A ladder of bounds on the lowest ¹Σg⁺, ³Σu⁺ and ¹Σu⁺ levels of Ne₂¹⁸⁺ at R = 0.5 bohr

Two electrons move in the continuum around fixed nuclei: Ne(1) and Ne(2) are a distance R apart, where R = 0.5. In atomic units Ĥ = h₁ + h₂ + 1/r₁₂, with h = −∇²/2 − 10/r_Ne(1) − 10/r_Ne(2). Energies omit the nuclear repulsion, 100/0.5 = 200. The point group is D∞h, of whose rotations about the z axis only multiples of 45° are used to sort the states. In each of the sectors ¹Σg⁺ (totally symmetric), ³Σu⁺ (transforming like z) and ¹Σu⁺, the levels are E₀ ≤ E₁ ≤ …, with each multiplet counted once. Enclose E₀.

Bounds are rounded outwards (lower ones and ρ down, upper ones up). Percentage gaps come from the printed numbers.

The simplest bound unites the centres. With the hydrogen-like g_A = −∇²/2 − 20/r_A, h = (1/2)g_Ne(1) + (1/2)g_Ne(2), so dropping the repulsion and filling each g's shells gives at least −400 for singlets (1s²) and −250 for triplets (1s 2s). The states of h below −17.8 are counted by the eigenvalues above 1 of its Birman–Schwinger kernel. Expanding that in 1300 Sturmians, with a bound on the rest, shows that eigenvalue number 12 is at most 0.958, so there are only 11: 3×σg + 2×σu + πu + πg + δg. Gaussian orbitals |i⟩ approximate those, and πu + 2×σg + πg + 2×σu more allow for correlation. Bounds on their residuals prove h ≥ Σ eᵢ|i⟩⟨i| − 17.8(1 − P), where P projects on all 19. These are the main ones used below, with their radius about the centre of charge and their e:

orbital | √⟨r²⟩ | e
1σg | 0.282 | −72.448
1σu | 0.302 | −67.736
2σg | 0.388 | −30.603
3σg | 0.62 | −26.552
2σu | 0.68 | −23.609

¹Σg⁺ has 5·6/2 (σg⊗σg) + 4·5/2 (σu⊗σu) + 2·3/2 (πu⊗πu) + 2·3/2 (πg⊗πg) + 1·2/2 (δg⊗δg) = 32 configurations. ³Σu⁺ has 5·4 (σg⊗σu) + 2·2 (πu⊗πg) = 24 configurations. ¹Σu⁺ has 5·4 (σg⊗σu) + 2·2 (πu⊗πg) = 24 configurations. Without repulsion a configuration has its bare energy, the sum of its e. A state with an electron outside P is only known to lie above −72.448 − 17.8 = −90.248, a ceiling on every bound from these orbitals. Bazley's projection restores part of the repulsion: by Cauchy–Schwarz, 1/r₁₂ is at least the operator that is (Q r₁₂ Q)⁻¹ on a set Q of configurations and 0 elsewhere, so that replacement lowers every level.

Alone in Q, a configuration is lifted by 1/⟨r₁₂⟩, which is less than its true ⟨1/r₁₂⟩, while the others stay at their bare energies. The lowest few are:

sector | configuration | bare | ⟨r₁₂⟩ | bare + 1/⟨r₁₂⟩ | ⟨1/r₁₂⟩
¹Σg⁺ | (1σg)² | −72.448 − 72.448 = −144.896 | 0.3554 | −142.08 | 4.14
¹Σg⁺ | (1σu)² | −67.736 − 67.736 = −135.472 | 0.3746 | −132.80 | 4.32
¹Σg⁺ | 1σg 2σg | −72.448 − 30.603 = −103.051 | 0.4266 | −100.71 | 3.40
¹Σg⁺ | 1σg 3σg | −72.448 − 26.552 = −99.000 | 0.6247 | −97.40 | 2.16
³Σu⁺ | 1σg 1σu | −72.448 − 67.736 = −140.184 | 0.5145 | −138.24 | 2.10
³Σu⁺ | 1σu 2σg | −67.736 − 30.603 = −98.339 | 0.4770 | −96.24 | 2.57
³Σu⁺ | 1σg 2σu | −72.448 − 23.609 = −96.057 | 0.6859 | −94.60 | 1.77
³Σu⁺ | 1σu 3σg | −67.736 − 26.552 = −94.288 | 0.6406 | −92.73 | 1.91
¹Σu⁺ | 1σg 1σu | −72.448 − 67.736 = −140.184 | 0.2175 | −135.59 | 6.27
¹Σu⁺ | 1σu 2σg | −67.736 − 30.603 = −98.339 | 0.4186 | −95.95 | 3.35
¹Σu⁺ | 1σg 2σu | −72.448 − 23.609 = −96.057 | 0.6807 | −94.59 | 2.01
¹Σu⁺ | 1σu 3σg | −67.736 − 26.552 = −94.288 | 0.6321 | −92.71 | 2.10

With Q made of all configurations of the lowest orbitals (8.5 s in all), each sector's first two levels are bounded as follows:

orbitals | size of Q in ¹Σg⁺ | E₀ ≥ | E₁ ≥ | size of Q in ³Σu⁺ | E₀ ≥ | E₁ ≥ | size of Q in ¹Σu⁺ | E₀ ≥ | E₁ ≥
1 | 1 | −142.083 | −135.472 | 0 | −140.184 | −98.339 | 0 | −140.184 | −98.339
2 | 2 | −141.713 | −132.083 | 1 | −138.241 | −98.339 | 1 | −135.586 | −98.339
4 | 3 | −141.700 | −132.076 | 1 | −138.241 | −98.339 | 1 | −135.586 | −98.339
5 | 5 | −141.692 | −131.908 | 2 | −138.196 | −96.190 | 2 | −135.462 | −96.057
7 | 10 | −141.625 | −131.842 | 6 | −138.169 | −96.165 | 6 | −135.356 | −95.871
11 | 12 | −141.623 | −131.836 | 7 | −138.167 | −96.161 | 7 | −135.342 | −95.868
15 | 23 | −141.500 | −131.664 | 12 | −138.128 | −96.069 | 12 | −135.163 | −95.657
19 | 32 | −141.419 | −131.369 | 24 | −138.107 | −95.901 | 24 | −134.746 | −95.372

For a normalized ψ of K symmetrized correlated Gaussians, λ = ⟨Ĥ⟩ is an upper bound and r = (Ĥ − λ)ψ is the residual. If λ < ρ ≤ E₁, then (Ĥ − E₀)(Ĥ − ρ) ≥ 0, which gives Temple's E₀ ≥ λ − ‖r‖²/(ρ − λ). Even with half its kinetic energy, h is certified to stay above −132. So with T the electrons' kinetic energy and any s > 0, Ĥ + c ≥ (T + s)/2 for c = 264 + s/2. Dividing the product by Ĥ + c discounts the residual's short wavelengths, and gives the weighted bound E₀ ≥ λ − μ(ρ + c)/(ρ − λ) for a certified μ ≥ 2⟨r|(T + s)⁻¹|r⟩. Both norms are rounded up far enough to cover the rounding of λ.

¹Σg⁺ has ρ = −131.37, s = 50 and c = 289:

K | λ | ‖r‖² | μ | Temple's bound | weighted bound | seconds
2 | −137.075 | 5190 | 5.64 | −1046.9 | −292.910 | 0.05
4 | −139.633 | 3750 | 3.09 | −593.5 | −198.580 | 0.1
8 | −140.968 | 2450 | 0.588 | −396.3 | −150.625 | 0.3
16 | −141.183 | 1090 | 0.0777 | −252.3 | −142.432 | 0.7
32 | −141.210 | 480 | 0.00754 | −190.0 | −141.331 | 1.8
64 | −141.21360 | 142 | 0.000366 | −155.7 | −141.21947 | 5.3
128 | −141.213723 | 50.6 | 2.73×10⁻⁵ | −146.36 | −141.214161 | 16

In the last row ρ − λ = 9.843723, so the weighted bound subtracts 2.73×10⁻⁵·157.63/9.843723 ≤ 0.000438.

³Σu⁺ has ρ = −95.91, s = 50 and c = 289:

K | λ | ‖r‖² | μ | Temple's bound | weighted bound | seconds
2 | −135.956 | 5400 | 4.73 | −270.9 | −158.763 | 0.1
4 | −137.558 | 3580 | 1.18 | −223.6 | −143.029 | 0.2
8 | −138.021 | 1670 | 0.133 | −177.7 | −138.631 | 0.4
16 | −138.0717 | 694 | 0.0171 | −154.6 | −138.1501 | 0.9
32 | −138.07819 | 228 | 0.00156 | −143.49 | −138.08534 | 1.9
64 | −138.078725 | 78.5 | 7.32×10⁻⁵ | −139.95 | −138.079061 | 5.6
128 | −138.0787490 | 49.2 | 9.50×10⁻⁶ | −139.25 | −138.0787926 | 17

In the last row ρ − λ = 42.1687490, so the weighted bound subtracts 9.50×10⁻⁶·193.09/42.1687490 ≤ 0.0000436.

¹Σu⁺ has ρ = −95.38, s = 50 and c = 289:

K | λ | ‖r‖² | μ | Temple's bound | weighted bound | seconds
2 | −131.957 | 5080 | 4.57 | −270.9 | −156.149 | 0.1
4 | −133.498 | 3400 | 1.21 | −222.7 | −139.645 | 0.2
8 | −133.979 | 1590 | 0.161 | −175.2 | −134.787 | 0.4
16 | −134.040 | 691 | 0.0315 | −152.0 | −134.198 | 0.8
32 | −134.0515 | 298 | 0.00287 | −141.76 | −134.0659 | 2.0
64 | −134.052623 | 83.5 | 0.000169 | −136.22 | −134.053470 | 5.1
128 | −134.0526772 | 50.0 | 1.80×10⁻⁵ | −135.35 | −134.0527674 | 16

In the last row ρ − λ = 38.6726772, so the weighted bound subtracts 1.80×10⁻⁵·193.62/38.6726772 ≤ 0.0000902.

Here are the lower bounds together. In brackets is each one's gap to the best upper bound, relative to the ionization energy (the ion's ground energy, from a separate trial function, less this level's upper bound: −72.442 + 141.213 = 68.771 for ¹Σg⁺, −72.442 + 138.078 = 65.636 for ³Σu⁺, −72.442 + 134.052 = 61.610 for ¹Σu⁺).

method | ¹Σg⁺ | ³Σu⁺ | ¹Σu⁺
united centres | −400 (376%) | −250 (171%) | −400 (432%)
bare | −144.896 (5.4%) | −140.184 (3.2%) | −140.184 (10%)
Bazley, one configuration | −142.083 (1.3%) | −138.241 (0.25%) | −135.586 (2.5%)
Bazley, 19 orbitals | −141.419 (0.30%) | −138.107 (0.043%) | −134.746 (1.1%)
Temple | −146.36 (7.5%) | −139.25 (1.8%) | −135.35 (2.1%)
weighted | −141.214161 (0.00064%) | −138.0787926 (0.000066%) | −134.0527674 (0.00015%)
E₀ ∈ | [−141.214161, −141.213723] | [−138.0787926, −138.0787490] | [−134.0527674, −134.0526772]

³Σu⁺ − ¹Σg⁺ is in [3.1349304, 3.1354120], and the first row whose bound on ³Σu⁺ proves that order is "bare". ¹Σu⁺ − ¹Σg⁺ is in [7.1609556, 7.1614838], and the first row whose bound on ¹Σu⁺ proves that order is "bare". Adding 200 for the centres puts ¹Σg⁺ above 58.785, at least 158.785 above separated ground-state Ne⁹⁺ + Ne⁹⁺ (−50 − 50 = −100). Adding 200 for the centres puts ³Σu⁺ above 61.921, at least 161.921 above separated ground-state Ne⁹⁺ + Ne⁹⁺. The lowest triplet is ³Σu⁺, as the same methods give ³Πu ≥ −102.348, ³Σg⁺ ≥ −100.530, ³Πg ≥ −97.633 and at least −90.248 in every other sector. The last trial functions have these means, which are not bounds (Σ runs over the electrons, and equivalent centres are averaged):

state | kinetic energy | r₁₂ | 1/r₁₂ | Σ1/r_Ne(1)
¹Σg⁺ | 87.957 | 0.417 | 3.265 | 11.622
³Σu⁺ | 101.845 | 0.518 | 2.085 | 12.100
¹Σu⁺ | 96.157 | 0.228 | 5.968 | 11.809